Ground-state bootstrap of a chain of quartic oscillators

On the whole of ℝ³, with ħ = 1, H = 0.5p_x² + 0.5p_y² + 0.125p_z² + V and
  V = 0.5(x² + y² + z²) + 0.1(x⁴ + y⁴ + z⁴) + (x²y² + y²z²).
Bound the ground energy E₀ on both sides.

Bounds, including derived ones, are rounded outwards (lower ones down, upper ones up). Widths, growth factors and percentages come from the printed numbers, and keep two significant digits.

Expanded, V = 0.1x⁴ + x²y² + 0.1y⁴ + y²z² + 0.1z⁴ + 0.5x² + 0.5y² + 0.5z². The ground state is invariant under z → −z, y → −y and x → −x. The partial derivatives of V are
  V_x = 0.4x³ + 2xy² + x
  V_y = 2x²y + 0.4y³ + 2yz² + y
  V_z = 2y²z + 0.4z³ + z
Stationarity, ⟨[H, O]⟩ = 0, gives
  O = xp_x: ⟨p_x²⟩ = 0.4⟨x⁴⟩ + 2⟨x²y²⟩ + ⟨x²⟩
  O = yp_y: ⟨p_y²⟩ = 2⟨x²y²⟩ + 0.4⟨y⁴⟩ + 2⟨y²z²⟩ + ⟨y²⟩
  O = zp_z: ⟨p_z²⟩ = 8⟨y²z²⟩ + 1.6⟨z⁴⟩ + 4⟨z²⟩
So E₀ = ⟨ε⟩, with ε = 0.3x⁴ + 3x²y² + 0.3y⁴ + 3y²z² + 0.3z⁴ + x² + y² + z².

Every state has ⟨O†O⟩ ≥ 0, and the ground state also has ⟨O†[H, O]⟩ ≥ 0, as O cannot lower its energy. For O = ∂_x + W, with a polynomial W, these are ⟨P⟩ ≥ 0 and ⟨N⟩ ≥ 0, where
  P = xV_x + W² − W_x, N = ½V_xx − 2WV_x + 0.5W_x² + 0.5W_y² + 0.125W_z², and likewise in the other variables, with their own ⟨p²⟩ from above as the first term of P.

From below:
  O = ∂_x + 1.2x: P₁ = 0.4x⁴ + 2x²y² + 2.44x² − 1.2
  O = ∂_y + 1.2y: P₂ = 2x²y² + 0.4y⁴ + 2y²z² + 2.44y² − 1.2
  O = ∂_z + 2.2z: P₃ = 8y²z² + 1.6z⁴ + 8.84z² − 2.2
  ε − 0.5P₁ − 0.5P₂ − 0.125P₃ = 0.1x⁴ + x²y² + 0.1y⁴ + y²z² + 0.1z⁴ − 0.22x² − 0.22y² − 0.105z² + 1.475
This equals 1.32 + 0.84x²y² + 0.92y²z² + vᵀGv, where the positive pivots of G's Gaussian elimination show that it is a sum of squares:
  v = (z², y², x², 1), G = [0.1, 0.04, 0, −0.0525; 0.04, 0.1, 0.08, −0.11; 0, 0.08, 0.1, −0.11; −0.0525, −0.11, −0.11, 0.155], pivots ≈ 0.10, 0.084, 0.024, 0.0064
Hence E₀ ≥ 1.32.

From above:
  O = ∂_x + 1.7x: N₄ = −1.36x⁴ − 6.8x²y² − 2.8x² + y² + 1.945
  O = ∂_y + 1.9y: N₅ = −7.6x²y² − 1.52y⁴ − 7.6y²z² + x² − 3.2y² + z² + 2.305
  O = ∂_z + 3.3z: N₆ = −13.2y²z² − 2.64z⁴ + y² − 6z² + 1.86125
  −ε − 0.34N₄ − 0.33N₅ − 0.18N₆ = 0.1624x⁴ + 1.82x²y² + 0.2016y⁴ + 1.884y²z² + 0.1752z⁴ − 0.378x² − 0.464y² − 0.25z² − 1.756975
This equals −2.08 + 1.54x²y² + 1.7y²z² + vᵀGv:
  v = (z², y², x², 1), G = [0.1752, 0.092, 0, −0.125; 0.092, 0.2016, 0.14, −0.232; 0, 0.14, 0.1624, −0.189; −0.125, −0.232, −0.189, 0.323025], pivots ≈ 0.18, 0.15, 0.035, 0.014
Hence E₀ ≤ 2.08.

Give weight 1 to x, y and z and weight 2 to each momentum. Both conditions, for all O up to a total weight, and stationarity, for products of two such O, form a semidefinite program in the moments. Its least and greatest ⟨H⟩ bound E₀, and its duals are checked exactly. The width between the bounds is relative to the zero-point energy, E₀ − min V ≈ 1.58.

constraints | free moments | lower | upper | width | seconds
⟨V⟩ with position moments only | 9 | 0 | none | — | 0.03
weight 2, without ⟨O†[H, O]⟩ ≥ 0 | 9 | 1.34 | none | — | 0.04
weight 2 (13 operators) | 9 | 1.34 | 2.05 | 0.45 | 0.07
weight 3 (32 operators) | 22 | 1.5818 | 1.599 | 0.011 | 0.2
weight 4 (71 operators) | 43 | 1.5830533 | 1.58320 | 9.3×10⁻⁵ | 0.4
weight 5 (140 operators) | 81 | 1.58306050 | 1.58306067 | 1.1×10⁻⁷ | 2

Trial states give E₀ ≤ 1.5921 (Hartree product) and E₀ ≤ 1.58306053 (24 oscillator states a variable). The bootstrap's upper bound passes the first at weight 4.

With constraints left out at weight 4, each bound's distance from the opposite end of the best interval, [1.58306050, 1.58306053], grows by the factor in brackets:

restriction | lower | upper
momenta appear in no product | 1.5792 (×530) | 1.92 (×2400)
no product of two momenta | 1.583004 (×7.8) | 1.58323 (×1.2)
no O above weight 2 mixes three variables | 1.5830513 (×1.3) | 1.58330 (×1.7)
⟨O†O⟩ only to weight 3 | 1.5820 (×150) | 1.5864 (×24)
no O of weight 4 acts on x | 1.58278 (×39) | 1.5918 (×63)

The same constraints bound other means. The further columns are uncertified.

mean of | certified at weight 4 | a loose optimum at weight 2, without ⟨O†[H, O]⟩ ≥ 0 | Hartree product state
x² | [0.35478, 0.35505] | 0.4344 | 0.35
y² | [0.32707, 0.32735] | 0.43 | 0.32
z² | [0.18562, 0.18572] | 0.23 | 0.18
x²y² | [0.10361, 0.10389] | 0 within 10⁻⁴ | 0.11
y²z² | [0.05571, 0.05583] | 0 within 10⁻⁴ | 0.059
x²z² | [0.06635, 0.06649] | 0.19 | 0.064
x⁴ | [0.36947, 0.36992] | 0.3527 | 0.36
p_x² | [0.71022, 0.71042] | 0.58 | 0.72

The loose optimum has ⟨x⁴⟩/⟨x²⟩² = 1.87, while the true ratio is in [2.930, 2.939]. The variance of x is at least 0.354, so the dipole sum rule makes its polarizability at least 4 × 0.354² ≥ 0.501. A Gaussian with variances 0.35, 0.32 and 0.18 gives E₀ ≤ 1.5932, above the best upper bound by 0.64% of the zero-point energy.